Two strictly correlated electrons in a super-Gaussian dot with a Gaussian core

In the continuous plane, two electrons have a density ρ that is the sum of a part ∝ exp(−r²), holding 1, and a part ∝ exp(−r³/8), holding 1. Pairs at distance d repel with w = 1/d. V is the least mean repulsion of any plan, a joint distribution of the two positions with density ρ.

Bounds on the repulsion are rounded outwards (lower ones down, upper ones up). Gaps come from the printed numbers.

The distance is at most r₁ + r₂, with equality on opposite sides of the centre. Its mean is therefore at most ∫rρ ≈ 1·0.8862 + 1·1.477 ≈ 2.363, and as w is falling and convex, V ≥ w(∫rρ) ≥ 0.423. Placing the second electron at −r₁ gives V ≤ ∫ρ/(4r) ≤ 0.691. Convexity also makes it best to match small radii with large ones, since swapping partners brings two distances closer together whenever one pair has both larger radii. With N(r) the mean number within r, the optimal plan has N(r₁) = t and N(r₂) = 2 − t, for t uniform in (0, 1). The two radii meet at r = 1.09.

To bound its energy, cut t into K equal slices. Since w is convex, a pair's mean repulsion in a slice is at least w at its mean distance (Jensen), and at most the chord of w there, drawn across all distances that the positions' ranges allow (w at the least, if they are unbounded). For K = 5, with the chords from unrounded radii:
t | inner radius | outer radius | mean distance | repulsion ≥ | ≤
0 to 0.2 | 0 to 0.409 | 2.10 to ∞ | 0.269 + 2.48 | 0.363 | 0.478
0.2 to 0.4 | 0.409 to 0.599 | 1.73 to 2.10 | 0.508 + 1.90 | 0.415 | 0.422
0.4 to 0.6 | 0.599 to 0.764 | 1.47 to 1.73 | 0.683 + 1.59 | 0.439 | 0.444
0.6 to 0.8 | 0.764 to 0.923 | 1.27 to 1.47 | 0.8432 + 1.365 | 0.452 | 0.456
0.8 to 1 | 0.923 to 1.09 | 1.09 to 1.27 | 1.004 + 1.174 | 0.459 | 0.462

Averaging over the slices, with the last upper bound standing for V in gap/V:
K | V ≥ | V ≤ | gap/V | time
1 | 0.423 | 0.921 | 117% | <0.01 s
2 | 0.425 | 0.551 | 30% | <0.01 s
5 | 0.4256 | 0.4524 | 6.3% | <0.01 s
20 | 0.42660 | 0.42951 | 0.68% | 0.03 s
100 | 0.426673 | 0.426964 | 0.068% | 0.1 s
500 | 0.426682 | 0.426718 | 0.0084% | 0.6 s

The dual certificate is the Kantorovich potential u, with u′(r) = w′(r + f), where f is the partner's radius, and u(∞) = 0. Then u(r₁) + u(r₂) − w(d) is greatest on the plan, where it equals 0.822, so V = ∫ρu − 0.822. Uncertified values:
r | N(r) | f | w(r + f) | u(r) | u(f)
0.089 | 0.010 | 3.12 | 0.312 | 0.815 | 0.319
0.2 | 0.050 | 2.65 | 0.351 | 0.803 | 0.371
0.35 | 0.149 | 2.23 | 0.388 | 0.782 | 0.428
0.51 | 0.301 | 1.89 | 0.417 | 0.756 | 0.483
0.64 | 0.448 | 1.66 | 0.435 | 0.732 | 0.525
0.76 | 0.595 | 1.477 | 0.447 | 0.709 | 0.560
0.88 | 0.746 | 1.32 | 0.455 | 0.684 | 0.593
1 | 0.896 | 1.18 | 0.459 | 0.659 | 0.622
1.1 | 1.016 | 1.073 | 0.460 | 0.638 | 0.644
1.4 | 1.335 | 0.816 | 0.451 | 0.576 | 0.698
1.7 | 1.581 | 0.616 | 0.432 | 0.517 | 0.737
2.2 | 1.840 | 0.363 | 0.390 | 0.432 | 0.780